Lower bounds from smaller clusters, for α μ⁺ K⁻ μ⁻

Four point charges move in continuous three-dimensional space, with H = Σ pᵢ²/2mᵢ + Σᵢ<ⱼ qᵢqⱼ/rᵢⱼ and ħ = 1. Particles 1 to 4 are α, K⁻, μ⁺, μ⁻, with charges +2, −1, +1, −1 and masses 35.28, 4.672, 1, 1 in muon masses, so that energies are in muonic hartree. Only Coulomb forces act, and nothing decays. E is the bottom of the spectrum, at zero total momentum. Labels such as 12 name groups of particles. Bound E by splitting H.

Bounds are rounded outwards (lower ones down, upper ones up), with each ν in the sums over pairs rounded down. Gaps, and percentages of them, come from the printed numbers.

If H is split into pieces, E is at least the sum of their ground energies. An attraction −g/r with kinetic energy νk²/2, where the momentum k is conjugate to the separation, has the ground energy −g²/(2ν). An isolated pair has ν = 1/mᵢ + 1/mⱼ:
attracting pairs | g | ν | energy alone
12 | 2 | 1/35.28 + 1/4.672 | −8.251
14 | 2 | 1/35.28 + 1 | −1.945
23 | 1 | 1/4.672 + 1 | −0.4118
34 | 1 | 2 | −0.25

Drop the repulsions (13, 24) and divide each particle's kinetic energy equally among its attractions. Rounded down, the pairs get ν₁₂ = 0.1211; ν₁₄ = 0.5141; ν₂₃ = 0.6070; ν₃₄ = 1, so E ≥ −½[4/0.1211 + 4/0.5141 + 1/0.6070 + 1/1] ≥ −21.730. Better, particle 1 gives all to 12; 2 gives all to 12; 3 gives 0.5 to 23 and 0.5 to 34; 4 gives all to 14. Then ν₁₂ = 0.2423; ν₁₄ = 1; ν₂₃ = ν₃₄ = 0.5, and E ≥ −½[4/0.2423 + 4/1 + 2 × 1/0.5] ≥ −12.255.

At zero total momentum p₁ can be eliminated, and any combination Σcₙpₙ with cⱼ − cᵢ = 1 (and c₁ = 0) is conjugate to the separation of i and j. A semidefinite program picks
k₁₂ = p₂ + 0.181p₃ + 0.099p₄, ν₁₂ = 0.241
k₁₄ = 0.006p₂ + 0.152p₃ + p₄, ν₁₄ = 0.944
k₂₃ = −0.027p₂ + 0.973p₃ + 0.072p₄, ν₂₃ = 0.671
k₃₄ = −0.002p₂ − 0.684p₃ + 0.316p₄, ν₃₄ = 0.772
To three decimals, Σνk² is 0.242p₂² + 1.026p₃² + 1.027p₄² + 0.056p₂·p₃ + 0.055p₂·p₄ + 0.056p₃·p₄, and twice the kinetic energy is 0.242p₂² + 1.028p₃² + 1.028p₄² + 0.057p₂·p₃ + 0.057p₂·p₄ + 0.057p₃·p₄. Unrounded, the latter minus the former is positive semidefinite. So E ≥ −½[4/0.241 + 4/0.944 + 1/0.671 + 1/0.772] ≥ −11.811.

A triple can also keep part of a repulsion. Each takes a positive part of the kinetic form, which fixes its three ν (rounded here, with their shares of the isolated values; the rest of each is spent in triples that lack that pair). Its energy is at least inf (hφ)/φ for its Hamiltonian h and any φ > 0 (Barta). Here log φ is a polynomial of 255 terms in compactified distances, and Bernstein expansions verify the infimum. With optimized shares:
124: potential −1.64/r₁₂ − 1.5/r₁₄ + 1/r₂₄, with ν₁₂ = 0.1987 (82%), ν₁₄ = 0.5754 (56%), ν₂₄ = 0.7093 (58%). Its pair 12 alone would have −6.768, and the triple is above −7.0291.
123: potential −0.36/r₁₂ − 1/r₂₃ + 0.98/r₁₃, with ν₁₂ = 0.04368 (18%), ν₂₃ = 0.33705 (28%), ν₁₃ = 0.16858 (16%). Its pair 12 alone would have −1.484, and the triple is above −1.5028.
134: potential −0.5/r₁₄ − 1/r₃₄ + 1.02/r₁₃, with ν₁₄ = 0.4525 (44%), ν₃₄ = 1.8099 (90%), ν₁₃ = 0.4525 (44%). Its pair 14 alone would have −0.2762, and the triple is above −0.2810.
No attraction goes to 234. So E ≥ −7.0291 − 1.5028 − 0.2810 ≥ −8.813.

From above, 200 correlated Gaussians give E ≤ −8.766, in ball arithmetic. Relative to that energy:
pieces | E ≥ | gap | seconds
pairs, equal shares | −21.730 | 148% | –
pairs, tuned shares | −12.255 | 40% | –
pairs, mixed momenta | −11.811 | 35% | 0.04
triples | −8.813 | 0.54% | 73
Thus −8.813 ≤ E ≤ −8.766, from the row for triples. Triples close 98% of the gap that pairs leave.

The rest is uncertified. The triples' own trial energies add up to −8.771, so up to about 89% of their gap comes from bounding them, and the rest from the splitting. With the repulsions dropped, the best triples would give about −11.7. In the Gaussian state the repulsion is 0.0136 (13) and 1.01 (24), or 34% of the pairs' gap of 3.045. Each triple's mean in that state exceeds its bound. The last column is the loss, relative to |E|, of the best splitting without that triple and its copies.
triple | mean | excess, over all copies | loss without it
124 | −7.0104 | 0.0187 | 16%
123 | −1.4829 | 0.0199 | 5.8%
134 | −0.2733 | 0.0077 | 4.2%

The relaxations' optimal ⟨1/r⟩, beside the Gaussian state's:
pairs | coupling | pairs' optimum | triples' optimum | Gaussians
12 | −2 | 8.30 | 8.2 | 8.22
13 | +2 | dropped | not resolved | 0.00679
14 | −2 | 2.12 | 1.1 | 1.05
23 | −1 | 1.49 | not resolved | 0.00679
24 | +1 | dropped | 1.0 | 1.01
34 | −1 | 1.30 | not resolved | 0.00679